Three strictly correlated electrons in a harmonic wire

On a continuous line, ρ is the density of oscillator levels of unit length, occupied by 1 in n = 0, 1 in n = 2 and 1 in n = 4. Pairs at distance d repel with w = 1/d. V is the least mean repulsion of any plan, a joint distribution of the three positions with density ρ.

Bounds on the repulsion are rounded outwards (lower ones down, upper ones up), but the terms of a sum to the nearest. Gaps come from the printed numbers.

Let N(x) be the mean number to the left of x. For falling, convex w, Seidl's plan is optimal (Colombo, De Pascale and Di Marino): draw t uniformly from (0, 1), and put the electrons where N(x) = t, t + 1 and t + 2. It keeps the count in every interval as steady as whole numbers allow. Here the electrons' territories meet at x = −0.71 and 0.71.

To bound its energy, cut t into K equal slices. Since w is convex, a pair's mean repulsion in a slice is at least w at its mean distance (Jensen), and at most the chord of w there, drawn across all distances that the positions' ranges allow (w at the least, if they are unbounded). For K = 5, with the chords from unrounded positions:
t | ranges of the positions | mean positions | repulsion ≥ | ≤
0 to 0.2 | −∞ to −2.45, −0.71 to −0.32, 0.71 to 1.12 | −2.79, −0.49, 0.93 | 0.4348 + 0.2688 + 0.7042 ≥ 1.407 | 1.659
0.2 to 0.4 | −2.45 to −1.99, −0.32 to −0.10, 1.12 to 1.50 | −2.22, −0.20, 1.30 | 0.4950 + 0.2841 + 0.6667 ≥ 1.445 | 1.491
0.4 to 0.6 | −1.99 to −1.50, −0.10 to 0.10, 1.50 to 1.99 | −1.739, 0.000, 1.739 | 0.5750 + 0.2875 + 0.5750 ≥ 1.437 | 1.490
0.6 to 0.8 | −1.50 to −1.12, 0.10 to 0.32, 1.99 to 2.45 | −1.30, 0.20, 2.22 | 0.6667 + 0.2841 + 0.4950 ≥ 1.445 | 1.491
0.8 to 1 | −1.12 to −0.71, 0.32 to 0.71, 2.45 to ∞ | −0.93, 0.49, 2.79 | 0.7042 + 0.2688 + 0.4348 ≥ 1.407 | 1.659

Averaging over the slices, with the last upper bound standing for V in gap/V:
K | V ≥ | V ≤ | gap/V | time
1 | 1.39 | no bound | – | 0.02 s
2 | 1.42 | 2.34 | 64% | 0.03 s
5 | 1.4282 | 1.5580 | 9.1% | 0.06 s
20 | 1.4303 | 1.4417 | 0.80% | 0.2 s
100 | 1.43064 | 1.43163 | 0.069% | 1 s
500 | 1.430678 | 1.430798 | 0.0084% | 5 s

The dual certificate is the Kantorovich potential u, whose slope at x is the leftward force from the other electrons when one is at x. With u(−∞) = 0, uncertified and from unrounded positions:
x | ρ | N(x) | the others | u′ | u
−3 | 0.15 | 0.041 | −0.6, 0.8 | 0.24 | 0.70
−2.5 | 0.40 | 0.178 | −0.3, 1.1 | 0.29 | 0.84
−2 | 0.42 | 0.395 | −0.1, 1.5 | 0.36 | 1.00
−1.5 | 0.46 | 0.599 | 0.1, 2.0 | 0.48 | 1.21
−1 | 0.53 | 0.867 | 0.4, 2.6 | 0.57 | 1.47
−0.5 | 0.50 | 1.089 | −2.8, 0.9 | 0.31 | 1.71
0 | 1.1 | 1.500 | −1.7, 1.7 | 0.00 | 1.81
0.5 | 0.50 | 1.911 | −0.9, 2.8 | −0.31 | 1.71
1 | 0.53 | 2.133 | −2.6, −0.4 | −0.57 | 1.47
1.5 | 0.46 | 2.401 | −2.0, −0.1 | −0.48 | 1.21
2 | 0.42 | 2.605 | −1.5, 0.1 | −0.36 | 1.00
2.5 | 0.40 | 2.822 | −1.1, 0.3 | −0.29 | 0.84
3 | 0.15 | 2.959 | −0.8, 0.6 | −0.24 | 0.70